A particle in a convex pentagon

The vertices are A(0, 0), B(5, 0), C(5, 3), D(2, 4) and E(0, 3). Bound the lowest eigenvalue λ of the continuum −∇² with hard walls.

Bounds are rounded outwards (lower ones down, upper ones up), and mean energies are rounded up. Gaps and errors come from the printed bounds.

Each side has a linear function d that vanishes on it, and a point's distance from it is d/|∇d|.

side | function | length | value at (2, 2) | length/distance
AB | d₁ = y | 5 | 2 | 5/2
BC | d₂ = 5 − x | 3 | 3 | 1
CD | d₃ = 14 − x − 3y | √10 | 6 | 5/3
DE | d₄ = x + 6 − 2y | √5 | 4 | 5/4
EA | d₅ = x | 3 | 2 | 3/2

The area is S = 17.5, the perimeter P = 16.398, and the last column adds up to Q = 7.9167. As 5d₁ + d₃ + d₄ = 20, the inradius is R ≤ 20/(5 + √10 + √5) ≤ 1.924. With j = 2.4048255… the first zero of J₀, the classical inequalities for convex regions give:

name | inequality | bound
Hersch | λ ≥ (π/2R)² | 0.6665
Makai | λ ≥ (πP/4S)² | 0.5416
Faber–Krahn | λ ≥ πj²/S | 1.038
Pólya–Szegő | λ ≤ j²Q/2S | 1.309
Pólya | λ ≤ (πP/2S)² | 2.167

Next, |∇ψ|² = (∂yψ)² + (∂xψ)². The longest chords in these directions are 4×(0, 1) (between D and (2, 0)) and 5×(1, 0) (between E and C). On a chord t×v, the squared derivative along v costs at least π²/t², so λ ≥ π²(1/16 + 1/25) ≥ 1.011.

Barta's bound is the infimum of −∇²φ/φ for a positive φ. With φ = d₁ d₂^0.8 d₃^0.6 d₄^0.5 d₅^0.8 that ratio is

0.16/d₂² + 2.4/d₃² + 1.25/d₄² + 0.16/d₅² + 3.6/(d₁d₃) + 2/(d₁d₄) − 0.96/(d₂d₃) + 0.8/(d₂d₄) + 1.28/(d₂d₅) − 3/(d₃d₄) + 0.96/(d₃d₅) − 0.8/(d₄d₅).

Exact Bernstein coefficients on 12 triangles show it to be at least 0.821. At (2.4, 1.9), where d = (1.9, 2.6, 5.9, 4.6, 2.4), it is 0.8237. This bound is below Faber–Krahn's.

Crouzeix–Raviart elements prove λ₂ ≥ 2.38, so Temple's bound is mean − variance/(2.38 − mean). The trial states are d₁d₂d₃d₄d₅ times a polynomial. The mean energy and variance below belong to the polynomial that is best for Temple, and Rayleigh's upper bound has its own.

degree | terms | mean | variance | Temple | Rayleigh | gap/Rayleigh | time
0 | 1 | 1.317 | 0.759 | 0.602 | 1.317 | 54% | 10 ms
1 | 3 | 1.176 | 0.161 | 1.042 | 1.164 | 10% | 9 ms
2 | 6 | 1.183 | 0.162 | 1.047 | 1.154 | 9.3% | 20 ms
4 | 15 | 1.330 | 0.247 | 1.094 | 1.148 | 4.7% | 20 ms
6 | 28 | 1.343 | 0.242 | 1.109 | 1.147 | 3.3% | 30 ms
8 | 45 | 1.333 | 0.2253 | 1.117 | 1.14605 | 2.5% | 50 ms

Lehmann–Goerisch with 471 quintic finite-element functions gives 1.145787 ≤ λ ≤ 1.145790. Measured from the latter, Temple's error at degree 8 is about 110 times Rayleigh's. At D, with 135.0°, ψ grows as r^1.33, but these polynomials as r².